Confining the equilibrium size of ¹Σ⁺ in two electrons on charges 3/4, 3/4 and 1/2 (line)

Two electrons move in the continuum around fixed point charges: X(1), X(2) and X(3) lie on a line in that order, with spacing R. In atomic units Ĥ = h₁ + h₂ + 1/r₁₂ + C/R, with h = −∇²/2 − (3/4)/r_X(1) − (3/4)/r_X(2) − (1/2)/r_X(3). Here C/R is the centres' exact repulsion, so C is (3/8)/1 + (9/16)/1 + (3/8)/2 = 1.125. The point group is C∞v, of whose rotations about the z axis only multiples of 45° are used to sort the states. E(R) is the lowest level in ¹Σ⁺ (totally symmetric). Where is its minimum, with the shape held fixed?

Bounds are rounded outwards (lower ones down, upper ones up), and each chord's constant term comes from its rounded slope. Gaps and percentages come from the printed numbers, and the gaps are rounded up.

At each size, h is replaced by certified lower bounds on its levels, and 1/r₁₂ by the smaller (Q r₁₂ Q)⁻¹ on a set Q of orbital pairs. That is Bazley's lower bound on E, and it also gives a ρ below the next level. A normalized ψ of K correlated Gaussians gives the upper bound λ, with residual r = (Ĥ − λ)ψ. For a shift c that makes Ĥ + c positive, (Ĥ − E)(Ĥ − ρ)/(Ĥ + c) ≥ 0. This weighted form of Temple's inequality puts E within the gap μ(ρ + c)/(ρ − λ) of λ, for a certified μ ≥ ⟨r|(Ĥ + c)⁻¹|r⟩, rounded up far enough to cover the rounding of λ. An uncertified scan with a small basis locates the well and guides the choice of sizes. At R = 1.57, where ρ = −0.458 and c = 2.374:

K | λ | weighted gap
8 | −0.757 | 0.0191·1.916/0.299 ≤ 0.123
16 | −0.7636 | 0.00454·1.916/0.3056 ≤ 0.0285
32 | −0.76520 | 0.000979·1.916/0.30720 ≤ 0.00611
64 | −0.765518 | 0.000109·1.916/0.307518 ≤ 0.000680
128 | −0.7655535 | 1.03×10⁻⁵·1.916/0.3075535 ≤ 0.0000642
256 | −0.76555667 | 9.94×10⁻⁷·1.916/0.30755667 ≤ 0.00000620

The well's lowest upper bound is U = −0.76555667, at R = 1.57. Other sizes, each with its own c, can do with fewer Gaussians where they lie well above that:

R | Bazley | ρ | K | λ | weighted gap | best lower bound L | seconds
0.7 | −0.4892 | 0.017 | 8 | −0.458 | 0.0158·3.31/0.475 ≤ 0.111 | −0.4892 | 5.3
1.23 | −0.7626 | −0.391 | 64 | −0.745895 | 8.66×10⁻⁵·2.435/0.354895 ≤ 0.000595 | −0.746490 | 8.3
1.46 | −0.7783 | −0.441 | 128 | −0.7640542 | 9.61×10⁻⁶·1.979/0.3230542 ≤ 0.0000589 | −0.7641131 | 15
1.535 | −0.7790 | −0.453 | 256 | −0.76543662 | 1.02×10⁻⁶·1.925/0.31243662 ≤ 0.00000629 | −0.76544291 | 38
1.556 | −0.7790 | −0.456 | 256 | −0.76554478 | 9.81×10⁻⁷·1.911/0.30954478 ≤ 0.00000606 | −0.76555084 | 31
1.57 | −0.7789 | −0.458 | 256 | −0.76555667 | 9.94×10⁻⁷·1.916/0.30755667 ≤ 0.00000620 | −0.76556287 | 34
1.577 | −0.7788 | −0.459 | 256 | −0.76554529 | 1.11×10⁻⁶·1.898/0.30654529 ≤ 0.00000688 | −0.76555217 | 38
1.595 | −0.7788 | −0.461 | 256 | −0.76546529 | 1.14×10⁻⁶·1.884/0.30446529 ≤ 0.00000706 | −0.76547235 | 39
1.67 | −0.7778 | −0.472 | 128 | −0.764415 | 1.61×10⁻⁵·1.845/0.292415 ≤ 0.000102 | −0.764517 | 14
1.95 | −0.7647 | −0.500 | 64 | −0.753436 | 0.000123·1.694/0.253436 ≤ 0.000823 | −0.754259 | 9.4
3 | −0.6928 | −0.526 | 16 | −0.6841 | 0.00592·1.409/0.1581 ≤ 0.0528 | −0.6928 | 4.8
6.5 | −0.5880 | −0.486 | 8 | −0.5831 | 0.00567·1.351/0.0971 ≤ 0.0789 | −0.5880 | 5.0
14 | −0.5719 | −0.444 | 8 | −0.5696 | 0.00367·1.466/0.1256 ≤ 0.0429 | −0.5719 | 5.1

Scaling lengths by R turns R²Ĥ into a kinetic energy plus R times a fixed potential, so R²E is concave and lies above its chords. Between sizes a and b, R²(E − U) is therefore at least its own chord less |U|(R − a)(b − R). Give each size with L > U the reach w = R√((L − U)/|U|), rounded down. By Cauchy–Schwarz, E stays above U between two sizes whose reaches add up to more than the step between them:

R | L − U | w | w + next w, against the step
0.7 | 0.27635667 | 0.42 | 0.614 > 0.53
1.23 | 0.01906667 | 0.194 | 0.2573 > 0.23
1.46 | 0.00144357 | 0.0633 | 0.082 > 0.075
1.535 | 0.00011376 | 0.0187 | 0.02299 > 0.021
1.556 | 0.00000583 | 0.00429 | —
1.57 | −0.00000620 | no reach | —
1.577 | 0.00000450 | 0.00382 | 0.02052 > 0.018
1.595 | 0.00008432 | 0.0167 | 0.0782 > 0.075
1.67 | 0.00103967 | 0.0615 | 0.2975 > 0.28
1.95 | 0.01129767 | 0.236 | 1.16 > 1.05
3 | 0.07275667 | 0.924 | 4.054 > 3.5
6.5 | 0.17755667 | 3.13 | 10.17 > 7.5
14 | 0.19365667 | 7.04 | —

For small R, uniting the centres and dropping the electrons' repulsion (1s², charge 2) gives E ≥ −4 + 1.125/R, which is at least −0.25 up to R = 0.3. Its reach there is 0.246, and 0.666 > 0.4 joins it to R = 0.7. For large R, the lowest level of h is above −0.3708 at R = 14 and never falls on stretching (Lieb and Simon), so from there on E ≥ −0.7416 > U. Over all R, then, E is lowest between R = 1.556 and 1.577 (±0.67%). The chords there, rounded down to R²E ≥ 1.87347515 − 2.39522998R and 1.88948119 − 2.40542491R, keep E above −0.7655729 and −0.7655632, so that minimum is in [−0.7655729, −0.76555667]. The minimum is between 0.20305667 and 0.2030729 below separated centres with one 1s electron on a charge 3/4 and one 1s electron on another charge 3/4 (−9/32 − 9/32 = −0.5625), a depth known to ±0.0040%. Other ways of breaking up, or of changing shape, may lie lower. Bazley's bounds alone first exceed U at R = 1.23 and 1.95, going outwards.